Smearing bounds for an electron gas

Point charges Z fill space on a rigid background of charge density −3/(4πr_s³), with Coulomb forces, in Hartree units. We bound the ground-state energy per particle, ε, at r_s = 0.4, 5, 15 and 80.

Species | Fixed share | Z | Principal masses | Statistics
A | 1 | 1 | 1, 1, 5 | Fermi, twelve flavours

Bounds are rounded outwards (lower ones down, upper ones up) unless marked "about". Gaps come from the printed numbers.

Following Lieb and Narnhofer, smear each charge over a radius R, with a share Q(y) of it within yR. By Newton's theorem that lowers the repulsion, and with the self-energies Z²α/R added the electrostatic energy is positive. Here α = (1 + ∫₀¹Q²/y² dy)/2. The background costs ZβR²/(2r_s³) more, with β = ∫₀¹y² dQ. The best R = r_s∛(Zα/β) bounds the potential energy by −cZ^(5/3)/r_s, where c = (3/2)∛(α²β).

(a) The density ∝ y²(1 + 3y²)(1 − y²) has Q = (21/16)y⁵ + (15/8)y⁷ − (35/16)y⁹, so Q²/y² = (441/256)y⁸ + (315/64)y¹⁰ − (285/128)y¹² − (525/64)y¹⁴ + (1225/256)y¹⁶. Then 2α = 1 + 49/256 + 315/704 − 285/1664 − 35/64 + 1225/4352 = 5845/4862, and β = 15/16 + 35/24 − 315/176 = 20/33. So ∛(α/β) = 0.9973 and c ≤ 0.9042.

(b) The density ∝ y²(1 + 3y)(1 − y⁶) has Q = (44/79)y⁵ + (110/79)y⁶ − (20/79)y¹¹ − (55/79)y¹², so Q²/y² = (1936/6241)y⁸ + (9680/6241)y⁹ + (12100/6241)y¹⁰ − (1760/6241)y¹⁴ − (9240/6241)y¹⁵ − (12100/6241)y¹⁶ + (400/6241)y²⁰ + (2200/6241)y²¹ + (3025/6241)y²². Then 2α = 1 + 1936/56169 + 968/6241 + 1100/6241 − 352/18723 − 1155/12482 − 12100/106097 + 400/131061 + 100/6241 + 3025/143543 = 362995949/307469106, and β = 220/553 + 165/158 − 220/1027 − 330/553 = 9075/14378. So ∛(α/β) = 0.9779 and c ≤ 0.9055.

(c) The density ∝ y²(1 + 4y³)(1 − y³) has Q = (88/93)y⁵ + (55/31)y⁸ − (160/93)y¹¹, so Q²/y² = (7744/8649)y⁸ + (9680/2883)y¹¹ − (935/8649)y¹⁴ − (17600/2883)y¹⁷ + (25600/8649)y²⁰. Then 2α = 1 + 7744/77841 + 2420/8649 − 187/25947 − 8800/25947 + 25600/181629 = 639628/544887, and β = 440/651 + 44/31 − 1760/1209 = 1804/2821. So ∛(α/β) = 0.9718 and c ≤ 0.9060.

The uniform ball has α = β = 3/5 and c = 9/10, the best of these. Ideal Fermi seas, with the masses' geometric mean, bound the kinetic energy by about 0.19570/r_s². From above, fermions take the best of a Fermi sea, a polarized one and a polarized determinant of Gaussians on a bcc lattice.

r_s | 0.4 | 5 | 15 | 80
ε ≥, (a) | −1.038 | −0.1731 | −0.05942 | −0.01128
ε ≥, (b) | −1.041 | −0.1733 | −0.05950 | −0.01129
ε ≥, (c) | −1.042 | −0.1734 | −0.05954 | −0.01130
ε ≥, uniform balls | −1.027 | −0.1722 | −0.05914 | −0.01122
ε ≤ | 0.627 (sea) | −0.0682 (polarized) | −0.03766 (crystal) | −0.00939 (crystal)
best gap/(0.9/r_s) | 74% | 58% | 36% | 16%